N-representability conditions beyond T1 and T2: H₆⁻ on a cubic lattice with spacing 2.20 Å

H₆⁻, on the sites (0,0,1), (0,1,0), (0,1,1), (1,0,1), (1,1,0), (1,1,1) of a cubic lattice with spacing 2.20 Å. We keep all 7 electrons, in 6 atom-centred combinations of ROHF/6-31G orbitals of the doublet. They are 1 = s(H1), 2 = s(H2), 3 = s(H3), 4 = s(H4), 5 = s(H5), 6 = s(H6).

H = Σ h_pq E_pq + ½ Σ (pq|rs)(E_pq E_rs − δ_qr E_ps), where E_pq = a_p†a_q + b_p†b_q, and a and b annihilate up and down electrons. Our bounds are for this finite model, defined by these rounded integrals, with h_pq = h_qp, (pq|rs) = (qp|rs) = (rs|pq) and all others zero. Repulsion integrals under 2 were replaced by their mean field. All energies are in millihartree.
h11 = −1439, h22 = −1439, h33 = −1535, h44 = −1439, h55 = −1439, h66 = −1535, h12 = −8, h13 = −44, h14 = −43, h16 = −8, h23 = −44, h25 = −43, h26 = −8, h34 = −8, h35 = −8, h36 = −46, h45 = −8, h46 = −44, h56 = −44
(11|11) = 614, (11|22) = 170, (11|33) = 238, (11|44) = 244, (11|55) = 140, (11|66) = 170, (22|22) = 614, (22|33) = 238, (22|44) = 140, (22|55) = 244, (22|66) = 170, (33|33) = 615, (33|44) = 170, (33|55) = 170, (33|66) = 238, (44|44) = 614, (44|55) = 170, (44|66) = 238, (55|55) = 614, (55|66) = 238, (66|66) = 615
(13|13) = 3, (14|14) = 5, (23|23) = 3, (25|25) = 5, (36|36) = 3, (46|46) = 3, (56|56) = 3
(11|12) = −5, (11|13) = −7, (11|14) = −14, (11|15) = 3, (11|16) = 7, (11|23) = 2, (11|34) = 4, (22|12) = −5, (22|13) = 2, (22|23) = −7, (22|24) = 3, (22|25) = −14, (22|26) = 7, (22|35) = 4, (33|12) = 2, (33|13) = −7, (33|16) = 3, (33|23) = −7, (33|26) = 3, (33|34) = 5, (33|35) = 5, (33|36) = −6, (44|14) = −14, (44|16) = 4, (44|24) = 3, (44|34) = 7, (44|45) = −5, (44|46) = −7, (44|56) = 2, (55|15) = 3, (55|25) = −14, (55|26) = 4, (55|35) = 7, (55|45) = −5, (55|46) = 2, (55|56) = −7, (66|16) = 5, (66|26) = 5, (66|34) = 3, (66|35) = 3, (66|36) = −6, (66|45) = 2, (66|46) = −7, (66|56) = −7

We want a narrow window on the energy E of the lowest doublet. What should we reach for if even the three-index conditions T1 and T2 aren't enough? The variational 2-RDM (two-electron reduced density matrix) lower bound, or bootstrap, is a semidefinite program. Its unknowns are the one- and two-body moments (expectation values), and it minimizes ⟨H⟩ under conditions that the true state meets. The moments that it finds, the minimizer, need not be those of any state. They can be taken real, and averaged over spin rotations. For an open shell, averaging over rotations makes the program smaller but the bound weaker. We start with the sum rules ⟨N⟩ = 7, ⟨E_pq N⟩ = 7⟨E_pq⟩ and ⟨S²⟩ = ¾, and with ⟨O†O⟩ ≥ 0 for every O that removes two electrons (the P condition), adds two (Q) or moves one (G). Once we have added the three-index conditions, we set a target for the gap. At each step we try several further conditions, and keep the cheapest that meets the target, or else the cheapest that gains at least three quarters as much as the best.

For orbital 1, say, α1 = a1†a1, β1 = b1†b1, α1′ = 1 − α1, n1 = E11, m1 = 2 − n1, q1 = n1 − 1, S1 is its spin, and s1 projects on single occupation. A configuration lists the number of electrons in each orbital. The upper bound comes from a trial state, here the lowest doublet eigenvector, at −5941.880. Its main configurations, with their weights rounded down, are 112111 13.4%, 111112 13.4%, 211111 13.1%, 121111 13.1%, 111211 13.1%, 111121 13.1%. Numbers are computed in floating point unless they are called proved. Proved bounds are rounded outwards. Unproved energies and gains can be off by 1 in their last digit, as we round them so that they add up. Working uses the printed numbers, an expectation value given without working uses the unrounded moments, and a 0 may be a small number rounded.

P, Q and G give −5997.910, which leaves a gap of 56.030. We show a few of the moments, rounded, in units of 10⁻³. We mostly pick ones that differ a lot from the trial state's, or that a test below depends on.
moment | meaning | trial state | minimizer
s1 | s(H1) singly occupied | 762 | 796
s3 | s(H3) singly occupied | 764 | 811
S1·S2 | spin correlation of s(H1) and s(H2) | 41 | 14
S3·S6 | spin correlation of s(H3) and s(H6) | 36 | −94
E63 | an electron from s(H3) to s(H6) | 152 | 272
E52m2 | an electron from s(H2) to s(H5), times holes in s(H2) | 154 | 104
E52n5 | an electron from s(H2) to s(H5), times electrons in s(H5) | 298 | 325
Against the trial state, the minimizer changes the terms of H that move no electrons by −53.74. Among the others, it saves most on moving an electron from s(H3) to s(H6) (−13.70).

Erdahl's T1 condition is ⟨O†O + OO†⟩ ≥ 0 for any sum O of products of three annihilators. The three-body terms cancel. T2 is like T1, but for products of a creator followed by two annihilators. The negative eigenvalues of the whole T1 matrix, over spin orbitals, add up to −2351 in those units, with most weight on products of the orbitals 134 (4%), 146 (4%), 235 (4%) and 256 (4%). Those of T2 add up to −9966, led by 1†46 (1%), 2†56 (1%), 4†13 (1%) and 5†23 (1%).

To find the numbered tests, we scan thousands of simple inequalities at the minimizer, and pick a few that it breaks, favouring short ones with a large estimated gain.

(1) This tests the amplitude for moving an electron from s(H2) to s(H5) with the T1 operators u = a2b2a5 and v = a2a5b5, writing (u,v) for ⟨u†v + vu†⟩.
(u,u) = ⟨α2β2α5 + α2′β2′α5′⟩ = ⟨1 − α2 − β2 − α5 + α2β2 + α2α5 + β2α5⟩ = 1000 − 586 − 586 − 586 + 188 + 229 + 415 = 74
(v,v) = ⟨α2α5β5 + α2′α5′β5′⟩ = ⟨1 − α2 − α5 − β5 + α2α5 + α2β5 + α5β5⟩ = 1000 − 586 − 586 − 586 + 229 + 415 + 188 = 74
(u,v) = ⟨b5†b2 − b5†b2α2 − b5†b2α5⟩ = 214 − 162 − 162 = −110
For O = u + v, (O,O) = 74 + 74 + 2(−110) = −72, which is impossible. The trial state gives 45.

(2) X = q1 + q2 + q3, the electrons in s(H1), s(H2) and s(H3) less 3, takes integer values, so X² ≥ X.
⟨X⟩ = ⟨q1 + q2 + q3⟩ = 172 + 172 + 156 = 500
⟨X²⟩ = ⟨3 − s1 − s2 − s3 + 2 q1q2 + 2 q1q3 + 2 q2q3⟩ = 3000 − 796 − 796 − 811 + 2(−13) + 2(−32) + 2(−32) = 443
⟨½X(X − 1)⟩ = ½(443) − ½(500) = −28.5, which is impossible. The trial state gives 38.

T2′ extends T2 by letting each of its two squares add its own single annihilators, on any of the same orbitals, to O.
Adding all of T1, which costs 2695, leaves 23.301. Adding all of T2′ as well, which costs 30201, leaves 8.337.

Step 1. Together they give −5950.217, which leaves a gap of 8.337. We set a target of 0.4. The unit is now 10⁻⁴.
moment | meaning | trial state | minimizer
S1·S4 | spin correlation of s(H1) and s(H4) | −2938 | −2740
S2·S5 | spin correlation of s(H2) and s(H5) | −2938 | −2740
S3·S6 | spin correlation of s(H3) and s(H6) | 361 | −467
E63 | an electron from s(H3) to s(H6) | 1524 | 2305
E41² | a pair from s(H1) to s(H4) | 449 | 409
Against the trial state, the minimizer changes the terms of H that move no electrons by −14.46. Among the others, it saves most on moving an electron from s(H3) to s(H6) (−8.73).

We can ask that a few orbitals have a positive reduced density matrix, with only the electron numbers and spins that the other orbitals can complete. Its higher moments are new unknowns, shared with any other condition on those orbitals. Three-positivity is ⟨O†O⟩ ≥ 0 for every O with terms of degree one and three, with the three-body moments as new unknowns.
A condition's cost is its number of Lagrange multipliers: one for an equation or inequality, and r(r + 1)/2 for each spin block with r rows, which makes 2034 for P, Q and G. Its least eigenvalue is that of its matrix at the current minimizer, in the moments' units, with a row for each distinct product of operators. Its gain is the rise in the bound when we add it and solve again. A density matrix has a row for each allowed state. Higher moments are chosen to make the least eigenvalue as large as possible, even where kept conditions share them.
To search for good orbitals for a type and size of condition, we find its least eigenvalue on up to 20 sets, and try those where it is lowest.
condition | cost | least eigenvalue | gain
density matrix of {1,4,6} | 104 | −2.4 | 0.120
density matrix of {1,2,5,6} | 846 | −1.6 | 0.463
density matrix of {1,3,4,6} | 846 | −2.2 | 1.930
density matrix of {2,3,5,6} | 846 | −2.2 | 1.930
density matrices of all triples | 2080 | −3.0 | 0.536
three-positivity on {1,3,4,6} | 5732 | −14 | 0.425
three-positivity on {1,2,3,5,6} | 21330 | −25 | 1.605
three-positivity on {2,3,4,5,6} | 21330 | −25 | 1.605
We keep the density matrix of {1,3,4,6}, and the gap falls to 6.407.

Step 2.
moment | meaning | trial state | minimizer
q2q6 | excess electrons in s(H2) times excess electrons in s(H6) | 74 | 298
S2·S5 | spin correlation of s(H2) and s(H5) | −2938 | −2616
S3·S6 | spin correlation of s(H3) and s(H6) | 361 | −208
E32 | an electron from s(H2) to s(H3) | 3697 | 3718
E63 | an electron from s(H3) to s(H6) | 1524 | 1964

The Brillouin conditions are ⟨[H, E_pq]⟩ = 0, which holds in any eigenstate.
condition | cost | least eigenvalue | gain
Brillouin conditions | 15 | – | 0.028
density matrix of {2,3,5} | 104 | −1.8 | 0.091
density matrix of {1,2,3,5} | 846 | −1.6 | 0.813
density matrix of {2,3,5,6} | 846 | −2.1 | 2.038
density matrix of {2,4,5,6} | 846 | −1.6 | 0.813
three-positivity on {2,3,5,6} | 5732 | −13 | 0.378
three-positivity on {1,2,3,5,6} | 21330 | −26 | 1.972
three-positivity on {2,3,4,5,6} | 21330 | −26 | 1.972
The last addition has raised the gain of three-positivity on {1,2,3,5,6} from 1.605 to 1.972. We keep the density matrix of {2,3,5,6}, and the gap falls to 4.369.

Step 3.
moment | meaning | trial state | minimizer
S1·S2 | spin correlation of s(H1) and s(H2) | 411 | 502
S3·S6 | spin correlation of s(H3) and s(H6) | 361 | −160
S4·S5 | spin correlation of s(H4) and s(H5) | 411 | 502
E31 | an electron from s(H1) to s(H3) | 3697 | 3721
E63 | an electron from s(H3) to s(H6) | 1524 | 1779

condition | cost | least eigenvalue | gain
density matrix of {4,5,6} | 104 | −0.42 | 0.026
density matrix of {1,2,3,5} | 846 | −0.93 | 0.636
density matrix of {1,2,4,5} | 846 | −1.4 | 0.439
density matrix of {2,4,5,6} | 846 | −0.93 | 0.636
three-positivity on {1,2,4,5} | 5732 | −6.5 | 0.009
three-positivity on {1,2,3,4,5} | 21330 | −22 | 0.844
three-positivity on {1,2,4,5,6} | 21330 | −22 | 0.844
three-positivity on {2,3,4,5,6} | 21330 | −11 | 0.884
We keep three-positivity on {2,3,4,5,6}, and the gap falls to 3.485.

We stop here, as the program now has too many unknowns.

These three additions cost 23022, and fall short of the target. Leaving out each addition in turn would lose 2.315, 0.950 and 0.884. With our additions but without T2′, the gap would be 5.921. For the member of the multiplet with Sz = S, which S₊ annihilates, instead of the average over rotations, P, Q, G, T1 and T2′ alone would leave 4.205.

For the conditions that we kept, the Lagrange multipliers write H as a constant plus terms with nonnegative expectation values (a sum-of-squares certificate, too long to print). Rounding them and the trial state, checking in exact arithmetic and rounding the result outwards proves −5945.365 ≤ E ≤ −5941.879.
Evaluating the certificate in the trial state shows where the remaining gap is, rounded so as to add up: 0.172 in Q, 0.092 in all of T1, 1.261 in all of T2′, 0.605 in the density matrix of {1,3,4,6}, 0.330 in the density matrix of {2,3,5,6} and 1.025 in three-positivity on {2,3,4,5,6}. The other conditions have under 0.001 each.